Consistent marginals for the plaquette Ising ladder in a transverse field

Each cell n ∈ ℤ has two spins ½, with Pauli matrices (Xₙ, Yₙ, Zₙ) and (X′ₙ, Y′ₙ, Z′ₙ), and

H = Σₙ [−XₙX′ₙXₙ₊₁X′ₙ₊₁ − 0.25 (XₙXₙ₊₁ + X′ₙX′ₙ₊₁) − Zₙ − Z′ₙ].

Bound the ground-state energy per cell, e, by requiring a cluster's density matrix to look translation invariant.

Gaps and percentages come from the printed, rounded numbers, unless stated otherwise.

On the consecutive sites 1, 1′, 2, 2′, 3 (written 1…3), sharing each term equally among its copies gives

K = −X₁X′₁X₂X′₂ − (1/8) (X₁X₂ + X₂X₃) − (1/4) X′₁X′₂ − (1/3) (Z₁ + Z₂ + Z₃) − (1/2) (Z′₁ + Z′₂),

whose translates add up to H. The sectors of K begin at −2.3943 for even parity of the number of steps down from all spins up and −2.093 for odd. So e ≥ −2.395 (bounds are verified and rounded outwards). Averaged over translations, the true state has the same reduced density matrix (marginal) on sites 1, 1′, 2 and on 2, 2′, 3, and minimizing ⟨K⟩ under that condition raises the bound to −2.267. To see what matters, each row below requires one more operator to have the same mean on all its copies in the cluster. Each was picked for its gain and simplicity, from up to 13 tried at that step.

operator | copies' means in the previous optimal density matrix | e ≥ | part of the full gain so far | lost if only this row is dropped (from unrounded values)
Zₙ | 0.75, 0.74, 0.97 | −2.334 | 48% | 37%
Z′ₙZₙ₊₁ | 0.85, 0.68 | −2.295 | 78% | 9%
ZₙZₙ₊₁ | 0.87, 0.75 | −2.291 | 81% | 19%
ZₙZ′ₙZₙ₊₁ | 0.74, 0.84 | −2.269 | 98% | 17%

The multipliers of these conditions add terms that cancel between translates. Rounded, they give the certificate

K′ = −X₁X′₁X₂X′₂ − 0.125 X₁X₂ − 0.125 X₂X₃ − 0.25 X′₁X′₂ − 0.3 Z₁ − 0.8 Z₂ + 0.1 Z₃ − 0.5 Z′₁ − 0.5 Z′₂ + 0.2 Z′₁Z₂ − 0.2 Z′₂Z₃ + 0.4 Z₁Z₂ − 0.4 Z₂Z₃ − 0.4 Z₁Z′₁Z₂ + 0.4 Z₂Z′₂Z₃.

The sectors of K′ begin at −2.270 for even parity and −2.269 for odd. So e ≥ −2.270. The last row's −2.269 uses the multipliers before rounding, and the full −2.267 uses all the conditions, in separate certificates.

Matrix-product states of bond dimension χ give e ≤ −2.074 (χ = 2) and −2.182 (χ = 4 to 32). The best product state found has −2.000, so the correlation energy is about 0.182. The table's three lower bounds impose no condition, equal means for the terms of H, and equal marginals. The gap from the third to −2.182 is given relative to the correlation energy.

best cluster tried of each length | states | no condition | terms of H | marginals | gap | time
1…3 | 32 | −2.395 | −2.330 | −2.267 | 47% | 0.03 s
1…3′ | 64 | −2.286 | −2.238 | −2.237 | 30% | 0.04 s
1…4 | 128 | −2.309 | −2.230 | −2.202 | 11% | 0.1 s
1…4′ | 256 | −2.254 | −2.203 | −2.202 | 11% | 1 s

Hence −2.202 ≤ e ≤ −2.182. The lower bound comes from the marginals on sites 1…4′, by a separate certificate that is not printed. On sites 1…4′, operators outside H close 5% of the gap left at −2.203.

uncertified mean | optimum on 5 spins | on 8 | trial state
XₙX′ₙXₙ₊₁X′ₙ₊₁ | 0.433 | 0.357 | 0.297
XₙXₙ₊₁ | 0.502 | 0.293 | 0.227
X′ₙX′ₙ₊₁ | 0.511 | 0.293 | 0.227
Zₙ | 0.778 | 0.849 | 0.886
Z′ₙ | 0.802 | 0.849 | 0.886
Z′ₙZₙ₊₁ | 0.741 | 0.799 | 0.848
ZₙZₙ₊₁ | 0.778 | 0.835 | 0.878
ZₙZ′ₙZₙ₊₁ | 0.741 | 0.802 | 0.851

The optimum has entropy under 0.01 bits on sites 1…3 but 0.92 on 1, 1′, 2, a drop that no translation-invariant state can have. On 1…4′ the drop is 0.65 bits.

With coefficient g on O = Zₙ + Z′ₙ, equal marginals within sites 1…4 and freshly optimized trial states with χ ≤ 16 give:

g | e ≥ | e ≤ | product state | gap | ⟨O⟩ at the optimum | in the trial state
−0.25 | −1.52671 | −1.52540 | −1.52510 | 437% | 0.223 | 0.207
−0.5 | −1.6195 | −1.6071 | −1.6017 | 230% | 0.550 | 0.462
−1 | −2.202 | −2.182 | −2.000 | 11% | 1.697 | 1.772
−1.5 | −3.1180 | −3.1136 | −3.0000 | 3.9% | 1.906 | 1.916
−2 | −4.0847 | −4.0830 | −4.0000 | 2.0% | 1.953 | 1.955